Closed-walk bounds for the Γ-matrix Kitaev model on the square-kagome lattice, K = (1, 3)

Spins 3/2, each with five anticommuting Hermitian matrices Γ that square to 1, sit on the infinite square-kagome lattice (corner-sharing triangles around squares and octagons). Its 2D cell has six sites (A1, A2, B1 to B4), and B2(0,1) is B2 shifted by (0,1) cells. Each cell's twelve bonds form two symmetry classes:
class 1, K₁ = 1: A1–B1, A1–B2(0,1), A1–B3, A1–B4(0,1), A2–B1(−1,0), A2–B2(−1,0), A2–B3, A2–B4 (making a connected net)
class 2, K₂ = 3: B1–B2, B1–B3, B2–B4, B3–B4 (making squares)
A site uses a different Γ for each of its bonds in H = Σ K ΓᵢΓⱼ. Bound the ground-state energy per site, e, without assuming a flux sector.

Bounds are rounded outwards (lower ones down, upper ones up), and any percentage after “over” down. Gaps come from the printed bounds.

Kitaev's mapping turns H into free Majorana fermions with conserved bond signs uᵢⱼ = −uⱼᵢ = ±1. For the best signs, e = −⟨|ε|⟩/2, averaged over the eigenvalues ε of Mᵢⱼ = iKuᵢⱼ. Row sums show |ε| ≤ 8. The moments μₙ = ⟨εⁿ⟩ count closed walks, and odd loops cancel against their reverses. Let w₁, w₂, w₃, w₄, w₅ be the mean product of iu around these loops, from −1 (π flux) to 1:
w₁: B1–B2–B4–B3, one square a cell
w₂: A1–B1–B2–B4–A2–B3, four hexagons a cell
w₃: A2–B3–B1–A2(1,0)–B2–B4, two hexagons a cell
w₄: A1–B1–A2(1,0)–B3(1,0)–A1(1,0)–B4(1,1)–A2(1,1)–B2(0,1), one octagon a cell
w₅: A1–B2(0,1)–A2(1,1)–B1(0,1)–A1(0,1)–B3(0,1)–A2(0,1)–B4(0,1), one octagon a cell
With ΣK² = 4 at A1 and 20 at B1,
  μ₂ = 44/3
  μ₄ = 1300/3 + 108w₁
  μ₆ = 43532/3 + 7128w₁ + 72w₂ + 36w₃
  μ₈ = 1565032/3 + 351216w₁ + 4608w₂ + 2304w₃ + (8/3)w₄ + (8/3)w₅

Cauchy–Schwarz gives e ≥ −√μ₂/2 ≥ −1.9149. An even polynomial that touches t = |ε| from above at 2 and 5 uses more:
  5900 + 2211t² − 68t⁴ + t⁶ − 6860t = (t − 2)²(t − 5)²(59 + 14t + t²) ≥ 0.
Averaging gives 6860⟨|ε|⟩ ≤ 23372 − 216w₁ + 72w₂ + 36w₃, which is at most 23696, at w₁ = −1, w₂ = 1 and w₃ = 1. So e ≥ −2962/1715 > −1.7272.

For a trial sector, take u = 1 along each bond as listed, but −1 on A1–B2(0,1) and B1–B2, repeated in every cell. Then w₁ = −1, w₂ = 1, w₃ = 1, w₄ = −1 and w₅ = −1, and this sector has μ₄ = 976/3 and μ₆ = 22472/3. Hölder's inequality gives e ≤ −√(μ₂³/μ₄)/2 ≤ −1.5570, and polynomials under |ε| of degree 8, 12 and 60 give −1.5834, −1.6117 and −1.6511. An uncertified band sum is −1.6515.

Any even polynomial above |ε| on [0, 8] bounds e from below once every loop is given its worst flux. A linear program picks one of each degree, and Sturm's theorem checks it. The last two columns describe the uncertified optimum, and like the gap they use the loop relations.
degree | loop types | e ≥ | with loop relations | relative gap to −1.6511 | touches at t | w₁, w₂, w₃, w₄
2 | 0 | −1.9149 | −1.9149 | 16% | 3.8 | –
4 | 1 | −1.8600 | −1.8600 | 13% | 3.5, 8.0 | −1
6 | 3 | −1.7214 | −1.7214 | 4.3% | 1.7, 5.1 | −0.82, 1, 1
8 | 5 | −1.6973 | −1.6973 | 2.8% | 1.3, 4.9, 8.0 | −0.89, 1, 1, −1
10 | 14 | −1.6818 | −1.6635 | 0.75% | 0.8, 4.6, 5.7 | −0.96, 0.99, 0.99, −0.97
12 | 62 | −1.6818 | −1.6599 | 0.53% | 0.7, 4.5, 5.5, 8.0 | −0.97, 0.99, 0.99, 0.98
14 | 243 | −1.6818 | −1.6574 | 0.38% | 0.6, 4.3, 5.0, 5.7 | −1.00, 1.00, 1.00, −1.00
The 6008 loop relations at degree 14 are among the linear inequalities that follow when two loops' signs fix that of a third.

The best lower bound is the table's entry for degree 14 with loop relations, from a separate polynomial that isn't printed. So −1.6574 ≤ e ≤ −1.6511. At degree 14 with the loop relations, w₁ ≥ −0.87 would force e ≥ −1.6510, so over 93% of those squares have π flux; and w₂ ≤ 0.54 would force e ≥ −1.6509, so over 77% of those hexagons have zero flux; and w₃ ≤ 0.53 would force e ≥ −1.6509, so over 76% of those hexagons have zero flux. Only w₁, w₂ and w₃ were tested in this way.